A one-dimensional mixture of two Bose gases and one Fermi gas with contact repulsion

Spinless particles fill an infinite line, with ħ = 1, total density 1 and pair potentials λc δ(x − x′). We bound the ground-state energy per particle, E, at λ = 0.02, 0.1, 0.5 and 10.

Species | Density | Mass | c with A | c with B | c with C
A (boson) | 0.4 | 1 | 6 | 2 | 3
B (boson) | 0.5 | 0.5 | 2 | 5 | 5
C (fermion) | 0.1 | 1 | 3 | 5 | –

Bounds on E and e(γ) are rounded outwards (lower ones down, upper ones up). Gaps come from the printed numbers.

A Lieb–Liniger gas of density n, inverse mass μ and coupling g has the energy density μn³e(γ)/2, with γ = g/(μn). Here e rises from γ at weak coupling to π²/3, and is enclosed from its integral equation, at the unrounded γ. The lowest state of any symmetry is bosonic, so this is a lower bound for any set of species that share μ and g. Split H into such pieces, where the μ's of those that hold a species add to at most its 1/mass, and the g's of those that hold a pair to at most its λc. The pieces' energies add to a lower bound. Like fermions never meet, so their coupling counts as ∞.

λ | Piece | n | μ | g | γ | e(γ) ≥ | Energy
0.02 | ABC | 1 | 0.43 | 0.04 | 0.0930 | 0.08154 | 0.017531
0.02 | AC | 0.5 | 0.096 | 0.02 | 0.417 | 0.3136 | 0.001882
0.02 | BC | 0.6 | 0.474 | 0.06 | 0.211 | 0.1727 | 0.008841
0.02 | A | 0.4 | 0.474 | 0.06 | 0.316 | 0.2473 | 0.003751
So E ≥ 0.03200.
0.1 | ABC | 1 | 0.48 | 0.2 | 0.417 | 0.31366 | 0.07528
0.1 | AC | 0.5 | 0.099 | 0.1 | 2.02 | 1.0572 | 0.00654
0.1 | BC | 0.6 | 0.421 | 0.21 | 0.831 | 0.55368 | 0.02517
0.1 | A | 0.4 | 0.421 | 0.3 | 1.78 | 0.97180 | 0.01309
0.1 | B | 0.5 | 1.099 | 0.09 | 0.164 | 0.13738 | 0.00944
So E ≥ 0.1295. Unused coupling: BC 0.09.
0.5 | ABC | 1 | 0.65 | 1 | 1.54 | 0.8778 | 0.2853
0.5 | AC | 0.5 | 0.089 | 0.5 | 11.2 | 2.391 | 0.0133
0.5 | BC | 0.6 | 0.261 | 0.48 | 3.07 | 1.369 | 0.0386
0.5 | A | 0.4 | 0.261 | 1.5 | 14.4 | 2.546 | 0.0213
0.5 | B | 0.5 | 1.089 | 1.02 | 1.87 | 1.005 | 0.0684
So E ≥ 0.426. Unused coupling: BC 1.02.
10 | ABC | 1 | 1 | 20 | 20.0 | 2.724 | 1.362
10 | B | 0.5 | 1 | 30 | 60.0 | 3.081 | 0.193
So E ≥ 1.55. Unused coupling: AA 40, AC 10, BC 30.

From above, a group of species shares one Lieb–Liniger wavefunction, with μ averaged over its particles and g over its pairs. Groups that overlap are independent, and add the mean field λc n n′ for each two of their species. Separate domains divide the line; n is then the density inside one, and its energy is weighted by its share.

λ | Group | Domain (share) | n | μ | g | γ | e(γ) ≤ | Energy
0.02 | A | 1 (1) | 0.4 | 1 | 0.12 | 0.300 | 0.2361 | 0.007555
0.02 | B | 1 (1) | 0.5 | 2 | 0.1 | 0.100 | 0.08724 | 0.010905
0.02 | C | 1 (1) | 0.1 | 1 | ∞ | ∞ | 3.290 | 0.001645
Mean field adds 0.015400, so E ≤ 0.03551.
0.1 | A | 1 (1) | 0.4 | 1 | 0.6 | 1.50 | 0.8624 | 0.02760
0.1 | B | 1 (1) | 0.5 | 2 | 0.5 | 0.500 | 0.3660 | 0.04575
0.1 | C | 1 (1) | 0.1 | 1 | ∞ | ∞ | 3.290 | 0.00165
Mean field adds 0.07700, so E ≤ 0.1520.
0.5 | A | 1 (0.84) | 10/21 | 1 | 3 | 6.30 | 1.959 | 0.0888
0.5 | B | 1 (0.84) | 25/42 | 2 | 2.5 | 2.10 | 1.085 | 0.1922
0.5 | C | 2 (0.16) | 0.625 | 1 | ∞ | ∞ | 3.290 | 0.0643
Mean field adds 0.2381, so E ≤ 0.584.
10 | AB | 1 (0.91) | 90/91 | 14/9 | 3010/81 | 24.2 | 2.810 | 1.924
10 | C | 2 (0.09) | 10/9 | 1 | ∞ | ∞ | 3.290 | 0.203
So E ≤ 2.13.

Method | λ = 0.02 | λ = 0.1 | λ = 0.5 | λ = 10
E ≥, pieces of one species (0.03 s per λ) | 0.02010 | 0.0749 | 0.220 | 0.48
E ≥, pieces of up to two species (0.05 s) | 0.03048 | 0.1229 | 0.397 | 1.33
E ≥, pieces of up to three species (0.07 s) | 0.03200 | 0.1295 | 0.426 | 1.55
E ≤, all independent | 0.03551 | 0.1520 | 0.606 | 8.19
E ≤, one group | 2.46741 | 2.4675 | 2.468 | 2.47
E ≤, all apart | 0.07427 | 0.2523 | 0.773 | 2.15
E ≤, best grouping | 0.03551 | 0.1520 | 0.584 | 2.13
best gap/upper bound | 9.9% | 15% | 27% | 27%